From DQ towards DQG, one inequality at a time: isocyanoacetylene (HCCNC) with C3–N at 2.4 Å, (8e, 8o)

The model geometry is linear, with these bond lengths in Å: C1–C2 1.21; C2–N 1.31; C3–N 1.18; C1–H 1.07. From there C3–N is set to 2.4 Å, the pieces moving rigidly. H is the Coulomb Hamiltonian of 8 electrons in the 8 natural orbitals of a ¹A₁ CASSCF/cc-pVDZ solution, with 9 inner orbitals (7 a₁, 1 b₁, 1 b₂) kept full. This finite model is defined by its integrals in double precision, and its lower bounds say nothing about the continuum.

Orbitals (C2v labels; main atomic weights; outer means beyond the valence shells):
1 (a₁): σ(C2–N); N 2s 56%, C2 2p 25%
2 (a₁): σ on N; N 2p 60%, N 2s 23%
3 (b₁), 4 (b₂): π(C3–N); C3 2p 48%, N 2p 45%
5 (b₁), 6 (b₂): π*(C3–N); C3 2p 52%, N 2p 41%
7 (a₁): σ*(C2–N); C2 2s 28%, N 2p 27%, C2 2p 24%
8 (a₁): partly outer σ

The determinant Φ with occupations |22220000⟩ lies at −167.9874 hartree. E is H's lowest singlet eigenvalue, in millihartree (mEh) from there, and −E will be called the correlation energy. Starting from the DQ lower bound, how much does each short violated inequality of type G buy?

Energy bounds are rounded outwards (lower ones down, upper ones up). The gaps and percentages that follow come from the printed numbers.

⟨H⟩ is linear in the one- and two-electron density matrices (the moments), so its minimum under conditions that every state obeys is a lower bound, here certified in interval arithmetic. The minimizing moments are called the optimum. With annihilators a, occupations n = a†a and their total N, ⟨B†B⟩ ≥ 0 for any linear combination B of monomials aa (D), a†a† (Q) or a†a (G). The moments are spin-invariant, and obey the sum rules ⟨X(N − 8)⟩ = ⟨XS_z⟩ = 0 for X = 1 or a†a.

Full CI (492 ¹A₁ functions) gives a state Ψ with the leading weights |22220000⟩ 0.302, |22111100⟩ 0.215, |22200200⟩ 0.174, |22022000⟩ 0.174, |22002200⟩ 0.115, |12121010⟩ 0.0015 and occupations 1.987, 1.983, 1.189, 1.189, 0.811, 0.811, 0.017, 0.013. With such a weight, Φ may lie well above the Hartree–Fock determinant, which would make relative gaps look smaller. Ψ proves E ≤ −371.57 and is numerically exact, so a lower bound's gap to that is its own slack. DQ gives E ≥ −1472.9, a gap of 296% of the correlation energy, and DQG gives E ≥ −385.61 (3.8%, in 0.2 s). Each step below finds a few monomials that expose a violation in the last optimum, imposes the condition on all their combinations (a small block of its matrix), and minimizes again. Progress is given as a share of the way from DQ to DQG. Moments are uncertified, and those of the DQ optimum include the occupations 1.844, 1.669, 1.039, 1.039, 0.964, 0.964, 0.154, 0.326.

Step 1. The optimum violates G on orbitals 3, 4 [π(C3–N)] and 5, 6 [π*(C3–N)]. Take B₁ = a†₃↑a₄↑ and B₂ = a†₅↓a₆↓.
rounded mean of | Ψ | DQ
B₁†B₁ = (1−n₃↑)n₄↑ = n₄↑ − n₃↑n₄↑ | 0.272 | −0.039
B₂†B₂ = (1−n₅↓)n₆↓ = n₆↓ − n₅↓n₆↓ | 0.272 | −0.040
B₁†B₂ = a†₄↑a₃↑a†₅↓a₆↓ = a†₄↑a†₅↓a₆↓a₃↑ | −0.227 | −0.483
The last column's −0.040 for B₂ is already impossible, and the cross term makes it worse. For B = B₁ + B₂, ⟨B†B⟩ = −0.039 − 0.040 − 2×0.483 = −1.045, against 0.090 in Ψ. Then E ≥ −1471.8, up by 1.1, and 0.1% of the way.

Step 2. The optimum violates G on orbitals 2 [σ on N], 3, 4 [π(C3–N)], 5, 6 [π*(C3–N)] and 8 [partly outer σ]. Take B₁ = a†₅↓a₃↓, B₂ = a†₄↓a₆↓ and B₃ = a†₂↑a₈↑.
rounded mean of | Ψ | after step 1
B₁†B₁ = n₃↓(1−n₅↓) = n₃↓ − n₃↓n₅↓ | 0.521 | 0.540
B₂†B₂ = (1−n₄↓)n₆↓ = n₆↓ − n₄↓n₆↓ | 0.332 | 0.458
B₃†B₃ = (1−n₂↑)n₈↑ = n₈↑ − n₂↑n₈↑ | 0.005 | 0.150
B₁†B₂ = a†₃↓a₅↓a†₄↓a₆↓ = a†₃↓a†₄↓a₆↓a₅↓ | 0.111 | −0.494
B₁†B₃ = a†₃↓a₅↓a†₂↑a₈↑ = −a†₂↑a†₃↓a₈↑a₅↓ | 0.017 | 0.206
B₂†B₃ = a†₆↓a₄↓a†₂↑a₈↑ = −a†₂↑a†₆↓a₈↑a₄↓ | 0.004 | 0.176
For B = B₁ + B₂ − B₃, the last column gives ⟨B†B⟩ = 0.540 + 0.458 + 0.150 − 2×0.494 − 2×0.206 − 2×0.176 = −0.604, against 1.038 in Ψ. Then E ≥ −1471.4, up by 0.4, and 0.1% of the way.

Step 3. The optimum violates G on orbitals 3 [π(C3–N)] and 6 [π*(C3–N)]. For B = a†₃↑a₆↓, B†B = (1−n₃↑)n₆↓ = n₆↓ − n₃↑n₆↓ has the mean 0.140 in Ψ, but −0.427 in that optimum. Then E ≥ −1469.7, up by 1.7, and 0.3% of the way.

Step 4. The optimum violates G on orbitals 3, 4 [π(C3–N)] and 5, 6 [π*(C3–N)]. Take B₁ = a†₆↑a₃↓ and B₂ = a†₄↑a₅↓.
rounded mean of | Ψ | after step 3
B₁†B₁ = n₃↓(1−n₆↑) = n₃↓ − n₃↓n₆↑ | 0.329 | 0.026
B₂†B₂ = (1−n₄↑)n₅↓ = n₅↓ − n₄↑n₅↓ | 0.140 | −0.004
B₁†B₂ = a†₃↓a₆↑a†₄↑a₅↓ = −a†₃↓a†₄↑a₆↑a₅↓ | 0.131 | 0.219
The last column's −0.004 for B₂ is already impossible, and the cross term makes it worse. For B = B₁ − B₂, ⟨B†B⟩ = 0.026 − 0.004 − 2×0.219 = −0.416, against 0.207 in Ψ. Then E ≥ −1469.0, up by 0.7, and 0.4% of the way.

Step 5. The optimum violates G on orbitals 3 [π(C3–N)] and 6 [π*(C3–N)]. Take B₁ = a†₆↓a₃↓ and B₂ = a†₃↑a₆↑.
rounded mean of | Ψ | after step 4
B₁†B₁ = n₃↓(1−n₆↓) = n₃↓ − n₃↓n₆↓ | 0.395 | 0.050
B₂†B₂ = (1−n₃↑)n₆↑ = n₆↑ − n₃↑n₆↑ | 0.206 | 0.031
B₁†B₂ = a†₃↓a₆↓a†₃↑a₆↑ = a†₃↑a†₃↓a₆↓a₆↑ | −0.005 | 0.339
In the last column the cross term's size exceeds the Cauchy–Schwarz limit √(0.050×0.031) = 0.039. For B = B₁ − B₂, ⟨B†B⟩ = 0.050 + 0.031 − 2×0.339 = −0.597, against 0.611 in Ψ. Then E ≥ −1468.9, up by 0.1, and 0.4% of the way.

Step 6. The optimum violates G on orbitals 3, 4 [π(C3–N)] and 5, 6 [π*(C3–N)]. Take B₁ = a†₆↓a₄↓, B₂ = a†₃↑a₅↑ and B₃ = a†₄↑a₆↑.
rounded mean of | Ψ | after step 5
B₁†B₁ = n₄↓(1−n₆↓) = n₄↓ − n₄↓n₆↓ | 0.521 | 0.514
B₂†B₂ = (1−n₃↑)n₅↑ = n₅↑ − n₃↑n₅↑ | 0.332 | 0.491
B₃†B₃ = (1−n₄↑)n₆↑ = n₆↑ − n₄↑n₆↑ | 0.332 | 0.485
B₁†B₂ = a†₄↓a₆↓a†₃↑a₅↑ = a†₃↑a†₄↓a₆↓a₅↑ | −0.131 | −0.091
B₁†B₃ = a†₄↓a₆↓a†₄↑a₆↑ = a†₄↑a†₄↓a₆↓a₆↑ | −0.377 | −0.471
B₂†B₃ = a†₅↑a₃↑a†₄↑a₆↑ = −a†₄↑a†₅↑a₆↑a₃↑ | 0.123 | −0.442
For B = B₁ + B₂ + B₃, the last column gives ⟨B†B⟩ = 0.514 + 0.491 + 0.485 − 2×0.091 − 2×0.471 − 2×0.442 = −0.518, against 0.415 in Ψ. Then E ≥ −1457.5, up by 11.4, and 1.4% of the way.

Step 7. The optimum violates G on orbitals 3, 4 [π(C3–N)] and 5, 6 [π*(C3–N)]. Take B₁ = a†₄↓a₆↓, B₂ = a†₃↑a₅↑ and B₃ = a†₅↓a₃↓.
rounded mean of | Ψ | after step 6
B₁†B₁ = (1−n₄↓)n₆↓ = n₆↓ − n₄↓n₆↓ | 0.332 | 0.491
B₂†B₂ = (1−n₃↑)n₅↑ = n₅↑ − n₃↑n₅↑ | 0.332 | 0.473
B₃†B₃ = n₃↓(1−n₅↓) = n₃↓ − n₃↓n₅↓ | 0.521 | 0.457
B₁†B₂ = a†₆↓a₄↓a†₃↑a₅↑ = −a†₃↑a†₆↓a₅↑a₄↓ | −0.104 | −0.388
B₁†B₃ = a†₆↓a₄↓a†₅↓a₃↓ = a†₅↓a†₆↓a₄↓a₃↓ | 0.111 | −0.215
B₂†B₃ = a†₅↑a₃↑a†₅↓a₃↓ = a†₅↑a†₅↓a₃↓a₃↑ | −0.377 | −0.493
For B = B₁ + B₂ + B₃, the last column gives ⟨B†B⟩ = 0.491 + 0.473 + 0.457 − 2×0.388 − 2×0.215 − 2×0.493 = −0.771, against 0.445 in Ψ. Then E ≥ −1415.6, up by 41.9, and 5.3% of the way.

Step 8. The optimum violates G on orbitals 2 [σ on N], 3 [π(C3–N)], 5 [π*(C3–N)] and 8 [partly outer σ]. Take B₁ = a†₃↓a₅↓, B₂ = a†₅↑a₃↑ and B₃ = a†₂↑a₈↑.
rounded mean of | Ψ | after step 7
B₁†B₁ = (1−n₃↓)n₅↓ = n₅↓ − n₃↓n₅↓ | 0.332 | 0.506
B₂†B₂ = n₃↑(1−n₅↑) = n₃↑ − n₃↑n₅↑ | 0.521 | 0.489
B₃†B₃ = (1−n₂↑)n₈↑ = n₈↑ − n₂↑n₈↑ | 0.005 | 0.172
B₁†B₂ = a†₅↓a₃↓a†₅↑a₃↑ = a†₅↑a†₅↓a₃↓a₃↑ | −0.377 | −0.309
B₁†B₃ = a†₅↓a₃↓a†₂↑a₈↑ = −a†₂↑a†₅↓a₈↑a₃↓ | 0.004 | 0.306
B₂†B₃ = a†₃↑a₅↑a†₂↑a₈↑ = −a†₂↑a†₃↑a₈↑a₅↑ | −0.003 | 0.172
For B = B₁ + B₂ − B₃, the last column gives ⟨B†B⟩ = 0.506 + 0.489 + 0.172 − 2×0.309 − 2×0.306 − 2×0.172 = −0.407, against 0.102 in Ψ. Then E ≥ −1404.0, up by 11.6, and 6.3% of the way.

Step 9. The optimum violates G on orbitals 2 [σ on N], 4 [π(C3–N)], 6 [π*(C3–N)] and 8 [partly outer σ]. Take B₁ = a†₆↑a₂↓ and B₂ = a†₄↑a₈↓.
rounded mean of | Ψ | after step 8
B₁†B₁ = n₂↓(1−n₆↑) = n₂↓ − n₂↓n₆↑ | 0.590 | 0.421
B₂†B₂ = (1−n₄↑)n₈↓ = n₈↓ − n₄↑n₈↓ | 0.003 | 0.085
B₁†B₂ = a†₂↓a₆↑a†₄↑a₈↓ = a†₂↓a†₄↑a₈↓a₆↑ | −0.017 | −0.365
In the last column the cross term's size exceeds the Cauchy–Schwarz limit √(0.421×0.085) = 0.189. For B = B₁ + B₂, ⟨B†B⟩ = 0.421 + 0.085 − 2×0.365 = −0.224, against 0.559 in Ψ. Then E ≥ −1390.2, up by 13.8, and 7.6% of the way.

Step 10. The optimum violates G on orbitals 2 [σ on N], 3, 4 [π(C3–N)], 5, 6 [π*(C3–N)] and 8 [partly outer σ]. Take B₁ = a†₆↑a₄↑, B₂ = a†₅↓a₃↓ and B₃ = a†₂↑a₈↑.
rounded mean of | Ψ | after step 9
B₁†B₁ = n₄↑(1−n₆↑) = n₄↑ − n₄↑n₆↑ | 0.521 | 0.512
B₂†B₂ = n₃↓(1−n₅↓) = n₃↓ − n₃↓n₅↓ | 0.521 | 0.487
B₃†B₃ = (1−n₂↑)n₈↑ = n₈↑ − n₂↑n₈↑ | 0.005 | 0.177
B₁†B₂ = a†₄↑a₆↑a†₅↓a₃↓ = −a†₄↑a†₅↓a₆↑a₃↓ | −0.104 | −0.365
B₁†B₃ = a†₄↑a₆↑a†₂↑a₈↑ = −a†₂↑a†₄↑a₈↑a₆↑ | −0.003 | 0.242
B₂†B₃ = a†₃↓a₅↓a†₂↑a₈↑ = −a†₂↑a†₃↓a₈↑a₅↓ | 0.017 | 0.211
For B = B₁ + B₂ − B₃, the last column gives ⟨B†B⟩ = 0.512 + 0.487 + 0.177 − 2×0.365 − 2×0.242 − 2×0.211 = −0.460, against 0.811 in Ψ. Then E ≥ −1379.4, up by 10.8, and 8.6% of the way.

Some later steps, taken in the same way:
step | type | the block's lowest eigenvalue | E ≥ | of the way | gap over −E
15 | G | −0.049 | −1344.3 | 12% | 262%
20 | G | −0.048 | −1336.4 | 13% | 260%
30 | G | −0.058 | −1320.7 | 14% | 255%
40 | G | −0.021 | −1315.1 | 15% | 254%

At step 10, withdrawing the block of step 1, 2, 3, 4, 5, 6, 7, 8, 9 or 10 would cost under 0.1, 10.9, under 0.1, 47.3, under 0.1, 52.6, 14.4, 32.5, 18.7 or 10.8 mEh. After step 40, the whole matrix still has an eigenvalue of −1.7 in G.